Moment hierarchy for the spin-1/2 XXZ model in a field on the boracite net, Δ = 2, h = 3.5

Spins 1/2 with Pauli matrices X, Y, Z sit on the infinite boracite net (four- and three-coordinated sites). Its 3D cell has seven sites (A1 to A3, B1 to B4), and B4(1,0,0) is B4 shifted by (1,0,0) cells. Each cell's twelve bonds are equivalent, with J = 1: A1–B1, A1–B2, A1–B3, A1–B4(1,0,0), A2–B1, A2–B2(−1,−1,0), A2–B3(0,−1,0), A2–B4, A3–B1(0,0,1), A3–B2(−1,0,1), A3–B3, A3–B4.
H = Σ J (XᵢXⱼ + YᵢYⱼ + Δ ZᵢZⱼ) − h Σ Zᵢ counts each bond once, with Δ = 2 and h = 3.5. Bound the ground-state energy per site, e.

Bounds and proved ranges are rounded outwards (lower ends down, upper ends up). Gaps and percentages come from the printed numbers.

Let t be the mean of ⟨XX + YY⟩ over the bonds, z that of ⟨ZZ⟩ over the bonds and m(A), m(B) those of ⟨Z⟩ over each letter's sites. Then e = (12/7)t + (24/7)z − 1.5 m(A) − 2m(B). Averaged over spin rotations about z, a bond has ⟨XX⟩ = ⟨YY⟩ = t/2. Squares give a first bound. Products are symmetrized, so that anticommuting strings cancel, and a string outside H is bounded by ±1.
Call A1 site 0 and B1, B2, B3, B4(1,0,0) sites 1 to 4, with T₁ = X₀X₁+X₀X₂+X₀X₃+X₀X₄+Y₀Y₁+Y₀Y₂+Y₀Y₃+Y₀Y₄, T₂ = Z₀Z₁+Z₀Z₂+Z₀Z₃+Z₀Z₄ and T₃ = Z₀. For V = −3.1 − 0.31 T₁ − 0.56 T₂ + T₃,
  0 ≤ V² = 9.61 + 1.922 T₁ + 3.472 T₂ − 6.2 T₃ + 0.0961 T₁² + 0.3472 T₁T₂ − 0.62 T₁T₃ + 0.3136 T₂² − 1.12 T₂T₃ + T₃².
On average T₁ = 4t, T₂ = 4z, T₃ = m(A), T₁² ≤ 32 − 8z, T₁T₂ = −4t, T₁T₃ = 0, T₂² ≤ 16, T₂T₃ = 4m(B) and T₃² = 1, so 6.2992 t + 13.1192 z − 6.2 m(A) − 4.48 m(B) ≥ −18.7028.
Call B1 site 0 and A1, A2, A3(0,0,−1) sites 1 to 3, with T₁ = X₀X₁+X₀X₂+X₀X₃+Y₀Y₁+Y₀Y₂+Y₀Y₃, T₂ = Z₀Z₁+Z₀Z₂+Z₀Z₃ and T₃ = Z₀. For V = −2.55 − 0.31 T₁ − 0.52 T₂ + T₃,
  0 ≤ V² = 6.5025 + 1.581 T₁ + 2.652 T₂ − 5.1 T₃ + 0.0961 T₁² + 0.3224 T₁T₂ − 0.62 T₁T₃ + 0.2704 T₂² − 1.04 T₂T₃ + T₃².
On average T₁ = 3t, T₂ = 3z, T₃ = m(B), T₁² ≤ 18 − 6z, T₁T₂ = −3t, T₁T₃ = 0, T₂² ≤ 9, T₂T₃ = 3m(A) and T₃² = 1, so 3.7758 t + 7.3794 z − 3.12 m(A) − 5.1 m(B) ≥ −11.6659.
Multiplying by 0.07832 and 0.3234 and adding gives e ≥ −5.23756 + R, with the remainder R = −0.00017 t + 0.01458 z − 0.00541 m(A) + 0.00022 m(B) (rounded away from zero). Since t ≤ 2, z ≥ −1, m(A) ≤ 1 and m(B) ≥ −1, R ≥ −0.02055. So e ≥ −5.2582.

Any state bounds e from above. These repeat a unit along the given cell vectors, perhaps with commuting or disjoint gates on top, so that interval arithmetic can evaluate them on the infinite lattice.
optimized unit | repeated by | e ≤
seven unentangled spins | (1,0,0) (0,1,0) (0,0,1) | −3.9285
seven spins with 12 commuting gates exp(−iθSᶻSᶻ), one a bond, in local axes | (1,0,0) (0,1,0) (0,0,1) | −4.2491
one 14-site cluster | (1,1,0) (1,0,1) (0,1,1) | −4.1518
one 14-site cluster joined by three 4-site gates | (1,1,0) (1,0,1) (0,1,1) | −4.2470

The matrix ⟨P†Q⟩ over any list of operators is positive semidefinite in every state. A ground state averaged over symmetries keeps its energy, so entries can be equated under translations and 24 point operations, and many vanish or coincide by spin symmetries and time reversal. Optimizing over the remaining entries, or moments, is a semidefinite program, whose dual certificate is verified in interval arithmetic. Lists are centred on A1 and B1, with 1 included, and reach is the sum of an operator's sites' distances from the centre, in bonds. For example, with A1, B1, B2, B3 as sites 0 to 3, the matrix's real part includes
P \ Q | X₀ | X₁ | X₂ | iZ₀Y₂ | iZ₀Y₃
X₀ | 1 | (1/2)t | (1/2)t | (1/2)t | (1/2)t
X₁ | (1/2)t | 1 | ⟨X₁X₂⟩ | 0 | 0
X₂ | (1/2)t | ⟨X₁X₂⟩ | 1 | −z | 0
iZ₀Y₂ | (1/2)t | 0 | −z | 1 | ⟨X₁X₂⟩
iZ₀Y₃ | (1/2)t | 0 | 0 | ⟨X₁X₂⟩ | 1

rung | operators added (how many at each centre) | moments | e ≥ | relative gap to −4.2491 | uncertified t, z, m(A), m(B) | seconds
1 | X, Y, Z to reach 1 (15+12); H's own bond strings to reach 1 (12+9) | 16 | −4.5867 | 7.9% | −0.77, −0.76, −0.36, 0.60 | <0.1
2 | X, Y, Z to reach 3 (99+84); H's own bond strings to reach 3 (36+36) | 233 | −4.5667 | 7.5% | −0.76, −0.77, −0.42, 0.62 | 0.2
3 | other Pauli strings on bonds to reach 3 (72+72) | 390 | −4.2836 | 0.81% | −0.43, −0.89, −0.87, 0.90 | 0.4
4 | products of spins two steps apart to reach 2 (126+108) | 874 | −4.2691 | 0.47% | −0.40, −0.90, −0.90, 0.93 | 2
5 | three-spin products to reach 2 (162+81) | 1128 | −4.2662 | 0.40% | −0.39, −0.90, −0.91, 0.93 | 5
6 | H's own bond strings to reach 5 (108+90); other Pauli strings on bonds to reach 5 (216+180); three-spin products to reach 3 (378+324) | 4016 | −4.2630 | 0.33% | −0.38, −0.91, −0.92, 0.94 | 50
Three-spin products live on connected triples.

Starting from rung 5's −4.2662, each group of operators is either dropped or extended by one shell, and the extensions' gains were used to choose rung 6:
operators | e ≥ if dropped | next reach (how many) | moments | e ≥ if extended
X, Y, Z | −4.2713 | 4 (189+183) | 2066 | −4.2659
H's own bond strings | −4.2672 | 5 (108+90) | 1878 | −4.2652
other Pauli strings on bonds | −4.2709 | 5 (216+180) | 2132 | −4.2637
products of spins two steps apart | −4.2684 | not run | – | –
three-spin products | −4.2691 | 3 (378+324) | 1678 | −4.2634
Dropping X, Y, Z costs most, 0.0051 or 30% of that rung's gap. Of the extensions that were run, that of three-spin products gains most, 0.0028 or 16% of that rung's gap.

Rung 6 raises the −5.2582 worked out above to −4.2630, with a separate certificate that isn't printed. So −4.2630 ≤ e ≤ −4.2491, which is 0.3206 to 0.3345 below the unentangled state's −3.9285. Diagonalizing 14 sites with periods (1,0,0) (0,1,1) (0,1,−1) gives an uncertified −4.2747, which the lower bound rules out for the infinite lattice. Minimizing and maximizing a mean under rung 5 and e ≤ −4.2491 bounds it too.
symmetry-averaged mean | rung 6, uncertified | best trial state | proved range
t | −0.383 | −0.351 | −0.483 to −0.303
z | −0.906 | −0.918 | −0.942 to −0.850
m(A) | −0.920 | −0.934 | not run
m(B) | 0.940 | 0.950 | 0.874 to 0.964
XX on A1–A2 (2 steps) | 0.022 | not run | 0.006 to 0.050
XX on A1–B4 (3 steps) | −0.010 | not run | −0.060 to 0.036
XX on A1–B1(0,1,0) (3 steps) | −0.007 | not run | −0.050 to 0.032
XX on A1–A1(1,0,0) (4 steps) | 0.006 | not run | not run
XX on A1–A1(0,1,0) (4 steps) | 0.004 | not run | not run

At other values of h, rung 5 and a state with commuting gates, its repeating unit and angles chosen afresh for each row, give these bounds, beside the rung's uncertified means:
h | e ≥ | e ≤ | relative gap | t | z | m(A) | m(B) | XX on A1–A2
0.5 | −3.8395 | −3.8213 | 0.48% | −0.40 | −0.90 | −0.85 | 0.87 | 0.03
1.5 | −3.9804 | −3.9639 | 0.42% | −0.39 | −0.90 | −0.91 | 0.93 | 0.02
2.5 | −4.1232 | −4.1065 | 0.41% | −0.39 | −0.90 | −0.91 | 0.93 | 0.02
4.5 | −4.4094 | −4.3917 | 0.40% | −0.39 | −0.90 | −0.91 | 0.93 | 0.02
5.5 | −4.5533 | −4.5343 | 0.42% | −0.40 | −0.90 | −0.90 | 0.93 | 0.03
7.5 | −5.0950 | −4.9204 | 3.5% | −0.70 | −0.11 | 0.10 | 0.74 | 0.38